Choosing moments to bound the energy of a nine-site piece of the square lattice in the Hubbard model

The sites, with one orbital each, lie on a square grid:

 1   2   3   4
 5   6       7   8   9

The nine nearest-neighbour bonds are 1–2–3–4, 5–6, 7–8–9, 1–5, 2–6 and 4–7. The Hamiltonian is H = −t Σ hᵢⱼ + U Σ nᵢ↑nᵢ↓, where hᵢⱼ = Σσ (c†ᵢσ cⱼσ + h.c.) hops along a bond. Here t = 1 and U = 6, so energies are in units of t.

E₀ is the lowest energy of this finite lattice model with eight electrons. Which of 12 families of constraints raise a lower bound on it most cheaply?

Bounds are rounded outwards (lower ones down, upper ones up), and in the table of candidates, shares between 1.5% and 2% are rounded down. Unless stated otherwise, gaps and percentages come from the printed numbers.

The one-electron levels are ±2.196, ±1.702, ±1.076, ±0.352 and 0, so eight free electrons close a shell below a gap of 0.352, at a total of −10.65. With the interaction, the best determinant found, which breaks spin symmetry with |n↑ − n↓| up to 0.94, gives E₀ ≤ −3.7963, and a Lanczos vector of spin 0 over 15,876 determinants gives E₀ ≤ −5.0422. Their difference, 1.2459, serves as the correlation energy.

A ground state makes the matrix ⟨A†B⟩ positive semidefinite for A, B in any list of operators, and has ⟨A†(Σnᵢ − 8)⟩ = 0, so the least ⟨H⟩ under these conditions is a lower bound. The first list has 1, cᵢσ, nᵢ, nᵢ↑nᵢ↓, cᵢ↑cᵢ↓, the spins Sᵢ and their adjoints. Averaging over spin rotations and the symmetry (1↔6) leaves 218 unknown moments, and the bound is −10.6510, which up to rounding is no better than dropping the interaction. No state has the optimal moments found. They make site 8 empty, single and double with probabilities p₀ = 0.000, p₁ = 1.000 and p₂ = 0.000, for which Cauchy–Schwarz limits √(⟨h₇₈⟩² + ⟨h₈₉⟩²) to √(8p₁)(√p₀ + √p₂) = 0.00, yet they have √(0.992² + 1.723²) = 1.99.

At site 2 the equations of motion are
  [c₂↑, H] = −c₁↑ − c₃↑ − c₆↑ + 6n₂↓c₂↑,
  [n₂↓c₂↑, H] = 6n₂↓c₂↑ − (n₂↓c₁↑ − S⁻₂c₁↓ + c†₁↓c₂↑c₂↓) − (n₂↓c₃↑ − S⁻₂c₃↓ + c†₃↓c₂↑c₂↓) − (n₂↓c₆↑ − S⁻₂c₆↓ + c†₆↓c₂↑c₂↓).
They suggest some of these 12 candidates, each taken together with adjoints, spin-rotated images and i ↔ j:
- Hubbard operators: nᵢ↓cᵢ↑ on the 9 sites
- spin-flip hops: c†ᵢ↑cⱼ↓ on the 9 bonds
- singlet pairs: cᵢ↑cⱼ↓ − cᵢ↓cⱼ↑ on the 9 bonds
- spin-dressed electrons: Sᶻᵢcⱼ↑ + S⁻ᵢcⱼ↓ on the 9 bonds
- charge-dressed electrons: nᵢcⱼ↑ on the 9 bonds
- pair-dressed holes: c†ⱼ↓cᵢ↑cᵢ↓ on the 9 bonds
- exchange operators: Sᵢ·Sⱼ on the 9 bonds
- assisted hops: Σσ (nᵢ,−σ − ½)c†ᵢσ cⱼσ on the 9 bonds
- distant spin dressings: Sᶻᵢcₖ↑ + S⁻ᵢcₖ↓ on the 8 pairs i, k two bonds apart
- distant pair dressings: c†ₖ↓cᵢ↑cᵢ↓ on the 8 pairs i, k two bonds apart
- three-site operators: the spin-½ parts of c†cc, one factor per site, on the 10 connected triples
- three-site density matrices: ρ ⪰ 0 on the 10 connected triples

Each round tries every candidate left. The table gives the share of the remaining gap that it closes, and in brackets the moments that it adds. Of those that close at least 2% and a third of the round's largest share, the best per added moment is kept. A row ends when its family is kept, and too large means over 3500 moments. We stop after six rounds. Figures for sets whose bounds aren't printed use unrounded values.

candidate | round 1 | round 2 | round 3 | round 4 | round 5 | round 6
Hubbard operators | 75% (86)
spin-flip hops | 2% (106) | 0% (92) | 5% (78) | 0% (62) | <0.1% (52) | 0% (52)
singlet pairs | 38% (82) | 0% (68) | 0% (68) | 1.5% (46) | 0.5% (46) | 0.1% (46)
spin-dressed electrons | 0% (197) | 52% (264)
charge-dressed electrons | 41% (197) | 19% (264) | 10% (397) | 9% (311) | 12% (428) | 20% (555)
pair-dressed holes | 45% (184) | 2% (258) | 6% (389) | 11% (309) | 12% (414)
exchange operators | 0% (112) | 0% (112) | 0.1% (112) | 0% (76) | 0% (76) | 0% (76)
assisted hops | 48% (406) | 11% (378) | 1% (378) | 4% (248) | 3% (248) | 1% (248)
distant spin dressings | 0% (173) | 41% (231) | 37% (359) | 20% (331)
distant pair dressings | 3% (161) | 8% (229) | 9% (358) | 11% (316) | 11% (416) | 14% (496)
three-site operators | 0% (946) | 8% (1196) | 37% (1604) | 21% (1446) | 20% (1764) | too large
three-site density matrices | 80% (533) | 66% (492) | 52% (412)

round | added | moments | largest block | seconds for the kept set | E₀ ≥ | gap/correlation energy
1 | Hubbard operators | 304 | 16 | 0.09 | −6.4661 | 114%
2 | spin-dressed electrons | 568 | 30 | 0.2 | −5.7247 | 55%
3 | three-site density matrices | 980 | 30 | 1.1 | −5.3678 | 26%
4 | distant spin dressings | 1311 | 43 | 1.7 | −5.3018 | 21%
5 | pair-dressed holes | 1725 | 57 | 2.3 | −5.2701 | 18%
6 | charge-dressed electrons | 2280 | 71 | 5.3 | −5.2238 | 15%

The spin-dressed electrons work together with the Hubbard operators: they raise the bound by under 0.001 in round 1, but by 0.7414 in round 2. Once the Hubbard operators are in, the gain from three-site density matrices falls from 4.459 to 0.939. Leaving one family out of the final set multiplies its gap by 2.2 (Hubbard operators), 1.73 (spin-dressed electrons), 1.41 (three-site density matrices), 1.36 (distant spin dressings), 1.25 (pair-dressed holes) and 1.25 (charge-dressed electrons).

Here are some uncertified moments of the optima found, beside the symmetry-averaged trial state's. Spin correlations are left out where the energy needn't fix them yet.

moment | round 1 | round 2 | round 6 | trial state
⟨n₁⟩ | 0.889 | 0.893 | 0.920 | 0.960
⟨n₂⟩ | 0.846 | 0.851 | 0.848 | 0.846
⟨n₃⟩ | 0.908 | 0.875 | 0.833 | 0.798
⟨n₄⟩ | 0.890 | 0.875 | 0.848 | 0.828
⟨n₅⟩ | 0.880 | 0.881 | 0.934 | 0.959
⟨n₁↑n₁↓⟩ | 0.024 | 0.031 | 0.038 | 0.043
⟨n₂↑n₂↓⟩ | 0.033 | 0.044 | 0.050 | 0.050
⟨n₃↑n₃↓⟩ | 0.036 | 0.041 | 0.041 | 0.039
⟨n₄↑n₄↓⟩ | 0.038 | 0.042 | 0.047 | 0.048
⟨n₅↑n₅↓⟩ | 0.031 | 0.035 | 0.039 | 0.042
⟨h₁₂⟩ | 0.781 | 0.735 | 0.707 | 0.679
⟨h₁₅⟩ | 0.905 | 0.826 | 0.728 | 0.713
⟨h₂₃⟩ | 0.878 | 0.879 | 0.895 | 0.819
⟨h₃₄⟩ | 0.961 | 0.947 | 0.960 | 0.989
⟨h₄₇⟩ | 0.963 | 0.931 | 0.962 | 0.964
⟨S₁·S₂⟩ | – | −0.254 | −0.230 | −0.278
⟨S₁·S₅⟩ | – | −0.333 | −0.327 | −0.399
⟨S₂·S₃⟩ | – | −0.287 | −0.234 | −0.171
⟨S₃·S₄⟩ | – | −0.351 | −0.282 | −0.273

The mean occupations per one-electron orbital, each rounded on its own, are:

level | round 1 | round 2 | round 6 | trial state
−2.196 | 1.802 | 1.744 | 1.726 | 1.730
−1.702 | 1.714 | 1.706 | 1.703 | 1.697
−1.076 | 1.519 | 1.575 | 1.575 | 1.573
−0.352 | 1.080 | 1.073 | 1.042 | 0.934
0.000 | 0.864 | 0.864 | 0.922 | 1.000
0.352 | 0.620 | 0.476 | 0.336 | 0.302
1.076 | 0.335 | 0.259 | 0.242 | 0.284
1.702 | 0.064 | 0.187 | 0.249 | 0.250
2.196 | 0.003 | 0.117 | 0.204 | 0.230

With the multipliers checked in interval arithmetic, the families kept give −5.2238 ≤ E₀ ≤ −5.0422. For other values of U, here is the bracket with the first list and Hubbard operators, and the share of it that one more family closes.

U | −8 | −2 | 1 | 2 | 4 | 8 | 16
E₀ ≤ | −34.900 | −15.109 | −8.949 | −7.654 | −6.029 | −4.412 | −3.285
E₀ ≥ | −35.653 | −15.572 | −9.251 | −8.367 | −7.189 | −5.991 | −5.094
spin-flip hops | 0% | 0% | 0% | 0% | 0% | 0% | 0%
singlet pairs | 0% | 0% | 0% | 0% | 0% | 0% | 0%
spin-dressed electrons | 12% | 18% | 62% | 52% | 52% | 53% | 55%
charge-dressed electrons | 21% | 19% | 17% | 11% | 14% | 24% | 40%
pair-dressed holes | 15% | 11% | 7% | 4% | 3% | 2% | 2%
exchange operators | 0% | 0% | 0% | 0% | 0% | 0% | 0%
assisted hops | 0% | 0% | 0% | 0.2% | 2% | 22% | 52%
distant spin dressings | 8% | 35% | 59% | 48% | 45% | 39% | 34%
distant pair dressings | 8% | 20% | 27% | 18% | 11% | 7% | 4%
three-site operators | 12% | 21% | 19% | 12% | 10% | 7% | 5%
three-site density matrices | 52% | 36% | 45% | 50% | 60% | 71% | 81%